Consistent marginals for the spin-1 Heisenberg two-leg ladder with single-ion anisotropy and a field along z

Each cell n ∈ ℤ has spins aₙ and bₙ of length 1 (ħ = 1), and

H = Σₙ [aₙ·aₙ₊₁ + bₙ·bₙ₊₁ + 1.5 aₙ·bₙ − (aᶻₙ)² − (bᶻₙ)² − 0.5 (aᶻₙ + bᶻₙ)].

Bound the ground-state energy per cell, e, by requiring a cluster's density matrix to look translation invariant.

Gaps and percentages come from the printed, rounded numbers, unless stated otherwise.

On the consecutive sites a₁, b₁, a₂, b₂, a₃ (written a₁…a₃), sharing each term equally among its copies gives

K = (1/2) (a₁·a₂ + a₂·a₃) + b₁·b₂ + (3/4) (a₁·b₁ + a₂·b₂) − (1/3) [(aᶻ₁)² + (aᶻ₂)² + (aᶻ₃)²] − (1/2) [(bᶻ₁)² + (bᶻ₂)²] − (1/6) (aᶻ₁ + aᶻ₂ + aᶻ₃) − (1/4) (bᶻ₁ + bᶻ₂),

whose translates add up to H. The lowest sectors of K begin at −6.283 for total Sᶻ = −1 (45 states), −6.093 for 0 (51) and −6.623 for 1 (45). So e ≥ −6.623 (bounds are verified and rounded outwards). Averaged over translations, the true state has the same reduced density matrix (marginal) on a₁b₁a₂ and a₂b₂a₃, and minimizing ⟨K⟩ under that condition raises the bound to −6.296. To see what matters, each row below requires one more operator to have the same mean on all its copies in the cluster. Each was picked for its gain and simplicity, from up to 13 tried at that step.

operator | copies' means in the previous optimal density matrix | e ≥ | part of the full gain so far | lost if only this row is dropped (from unrounded values)
aᶻₙ | 0.76, −0.74, 0.93 | −6.456 | 51% | 46%
bˣₙaˣₙ₊₁ + bʸₙaʸₙ₊₁ | 0.34, 0.19 | −6.397 | 69% | 11%
aˣₙaˣₙ₊₁ + aʸₙaʸₙ₊₁ | −0.45, −0.69 | −6.374 | 76% | 19%
{aₙ·bₙ, bₙ·aₙ₊₁} (anticommutator) | −2.63, −2.34 | −6.341 | 86% | 5%
(aᶻₙ)² | 0.863, 0.806, 0.880 | −6.323 | 92% | 5%
(bᶻₙ)² | 0.846, 0.821 | −6.318 | 93% | 0.3%
(aᶻₙ)²bᶻₙaᶻₙ₊₁ | 0.630, 0.610 | −6.315 | 94% | 1%

The multipliers of these conditions add terms that cancel between translates. Rounded, they give the certificate

K′ = 0.5 a₁·a₂ + 0.5 a₂·a₃ + b₁·b₂ + 0.75 a₁·b₁ + 0.75 a₂·b₂ − 0.5 (aᶻ₁)² − 0.72 (aᶻ₂)² + 0.22 (aᶻ₃)² − 0.36 (bᶻ₁)² − 0.64 (bᶻ₂)² − 0.18 aᶻ₁ − 0.26 aᶻ₂ − 0.06 aᶻ₃ − 0.25 bᶻ₁ − 0.25 bᶻ₂ + 0.9 (bˣ₁aˣ₂ + bʸ₁aʸ₂) − 0.9 (bˣ₂aˣ₃ + bʸ₂aʸ₃) + 0.54 (aˣ₁aˣ₂ + aʸ₁aʸ₂) − 0.54 (aˣ₂aˣ₃ + aʸ₂aʸ₃) − 0.22 {a₁·b₁, b₁·a₂} + 0.22 {a₂·b₂, b₂·a₃} + 0.36 (aᶻ₁)²bᶻ₁aᶻ₂ − 0.36 (aᶻ₂)²bᶻ₂aᶻ₃.

The lowest sectors of K′ begin at −6.302 for total Sᶻ = −1, −6.308 for 0 and −6.3271 for 1. So e ≥ −6.328. The last row's −6.315 uses the multipliers before rounding, and the full −6.296 uses all the conditions, in separate certificates.

Matrix-product states of bond dimension χ give e ≤ −5.920 (χ = 2), −6.102 (χ = 4), −6.111 (χ = 8) and −6.113 (χ = 16 to 32). The best product state found has −5.500, so the correlation energy is about 0.613. The table's three lower bounds impose no condition, equal means for the terms of H, and equal marginals. The gap from the third to −6.113 is given relative to the correlation energy.

best cluster tried of each length | states | no condition | terms of H | marginals | gap | time
a₁…b₂ | 81 | −6.741 | −6.741 | −6.741 | 102% | 0.3 s
a₁…a₃ | 243 | −6.623 | −6.389 | −6.296 | 30% | 0.2 s
b₁…a₄ | 729 | −6.667 | −6.217 | −6.175 | 10% | 2 s

Hence −6.175 ≤ e ≤ −6.113. The lower bound comes from the marginals on b₁…a₄, by a separate certificate that is not printed. On b₁…a₄, operators outside H close 40% of the gap left at −6.217.

uncertified mean (a selection) | optimum on 5 spins | on 6 | trial state
aₙ·aₙ₊₁ | −1.248 | −1.181 | −1.143
bₙ·bₙ₊₁ | −1.418 | −1.181 | −1.143
aₙ·bₙ | −1.293 | −1.386 | −1.348
(aᶻₙ)² | 0.853 | 0.866 | 0.903
(bᶻₙ)² | 0.827 | 0.866 | 0.903
aᶻₙ | 0.009 | 0.001 | 0.000
bᶻₙ | 0.011 | 0.001 | 0.000
bˣₙaˣₙ₊₁ + bʸₙaʸₙ₊₁ | 0.310 | 0.235 | 0.156

The optimum has entropy 1.50 bits on a₁…a₃ but 2.21 on a₁b₁a₂, a drop that no translation-invariant state can have. On b₁…a₄ the drop is 0.37 bits.